Building the Kantorovich potential of four electrons on 12 sites of a triangular lattice

A finite lattice model has four electrons, at most one per site. Along two unit vectors at 60°, the sites are A (1,0), B (2,0), C (3,0), D (4,0), E (0,1), F (1,1), G (2,1), H (3,1), J (0,2), K (2,2), L (0,3), M (1,3):

   A B C D
  E F G H
   J   K
    L M

The Coulomb pair energy 120/r is rounded to w = 120, 69, 60, 45, 40, 35, 33 at squared distances r² = 1, 3, 4, 7, 9, 12, 13. The mean occupations are ρ = A 0.4, B 0.3, C 0.5, D 0.4, E 0.4, F 0.4, G 0.2, H 0.4, J 0.3, K 0.2, L 0.3, M 0.2. A plan is a mixture of configurations (lists of occupied sites) with these means, and V is the least mean repulsion of any plan. No quantum state with these occupations has less.

The pair energies are
    B   C   D   E   F   G   H   J   K   L   M
A 120  60  40 120 120  69  45  69  45  45  40
B     120  60  69 120 120  69  60  60  45  45
C         120  45  69 120 120  45  69  40  45
D              33  45  69 120  35  60  33  40
E                 120  60  40 120  45  60  45
F                     120  60 120  69  69  60
G                         120  69 120  60  69
H                              45 120  45  60
J                                  60 120  69
K                                      69 120
L                                         120

Given any potential u on the sites, call a configuration's repulsion minus its sum of u its net energy. If c is the lowest of the 495 net energies, averaging gives V ≥ c + Σ u_i ρ_i. Start from the Hartree potential Σ_{j≠i} w_ij ρ_j, rounded: u = A 261, B 312, C 274, D 227, E 252, F 315, G 348, H 274, J 272, K 275, L 220, M 229. The lowest is ADGJ, with c = 351 − 261 − 227 − 348 − 272 = −757, so V ≥ −757 + 1080.2 = 323.2.

If every lowest configuration has at most k electrons in a set S, but ρ(S) > k, raising u on S by δ gains δ(ρ(S) − k), until a fuller configuration ties. Each step scans many sets for an S with a large gain. It lists the configurations that are lowest, then one that ties with them soonest and its present net energy.
1. S = ACDEFH has ρ = 2.5 but gets 2 from ADGJ. CEFH has 4 there, at 454 − 274 − 252 − 315 − 274 = −661, so δ = 96/2 = 48. Now u = (309, 312, 322, 275, 300, 363, 348, 322, 272, 275, 220, 229), c = −853, V ≥ 347.2.
2. S = BKLM has ρ = 1 but gets none from ADGJ, CEFH. BDEK has 2 there, at 327 − 312 − 275 − 300 − 275 = −835, so δ = 18/2 = 9. Now u = (309, 321, 322, 275, 300, 363, 348, 322, 272, 284, 229, 238), c = −853, V ≥ 356.2.
3. S = BCDFJLM has ρ = 2.4 but gets 2 from ADGJ, BDEK, BEHM, CEFH. BDEM has 3 there, at 292 − 321 − 275 − 300 − 238 = −842, so δ = 11. Now u = (309, 332, 333, 286, 300, 374, 348, 322, 283, 284, 240, 249), c = −875, V ≥ 360.6.
4. S = BCJL has ρ = 1.4 but gets 1 from ADGJ, BDEK, BDEM, BEHM, CEFH. BEHL has 2 there, at 328 − 332 − 300 − 322 − 240 = −866, so δ = 9. Now u = (309, 341, 342, 286, 300, 374, 348, 322, 292, 284, 249, 249), c = −884, V ≥ 364.2.
5. S = ABC has ρ = 1.2 but gets 1 from ADGJ, BDEK, BDEM, BEHL, BEHM, CEFH, CFHL. ACHJ has 2 there, at 384 − 309 − 342 − 322 − 292 = −881, so δ = 3. Now u = (312, 344, 345, 286, 300, 374, 348, 322, 292, 284, 249, 249), c = −887, V ≥ 364.8.
6. S = ACEGKLM has ρ = 2.2 but gets 2 from ACHJ, ADGJ, BDEK, BDEM, BEHL, BEHM, CEFH, CFHL. ACFM has 3 there, at 394 − 312 − 345 − 374 − 249 = −886, so δ = 1. Now u = (313, 344, 346, 286, 301, 374, 349, 322, 292, 285, 250, 250), c = −889, V ≥ 365.

The lowest configurations can now be mixed into ρ, and such a plan attains the bound:
probability | configuration | repulsion | sum of u
0.2 | ADGJ | 40 + 69 + 69 + 69 + 35 + 69 = 351 | 1240
0.2 | CFHL | 69 + 120 + 40 + 60 + 69 + 45 = 403 | 1292
0.1 | ACFM | 60 + 120 + 40 + 69 + 45 + 60 = 394 | 1283
0.1 | ACHJ | 60 + 45 + 69 + 120 + 45 + 45 = 384 | 1273
0.1 | BDEK | 60 + 69 + 60 + 33 + 60 + 45 = 327 | 1216
0.1 | BDEM | 60 + 69 + 45 + 33 + 40 + 45 = 292 | 1181
0.1 | BEHL | 69 + 69 + 45 + 40 + 60 + 45 = 328 | 1217
0.1 | CEFK | 45 + 69 + 69 + 120 + 45 + 69 = 417 | 1306
Hence V = 0.2·351 + 0.2·403 + 0.1·394 + 0.1·384 + 0.1·327 + 0.1·292 + 0.1·328 + 0.1·417 = 365, which is 175 below the mean field, Σ_{i<j} w_ij ρ_i ρ_j = 540. Relative to that 175, the gap was 24% initially, 10% after step 1, 2.5% after step 3 and 0.11% after step 5.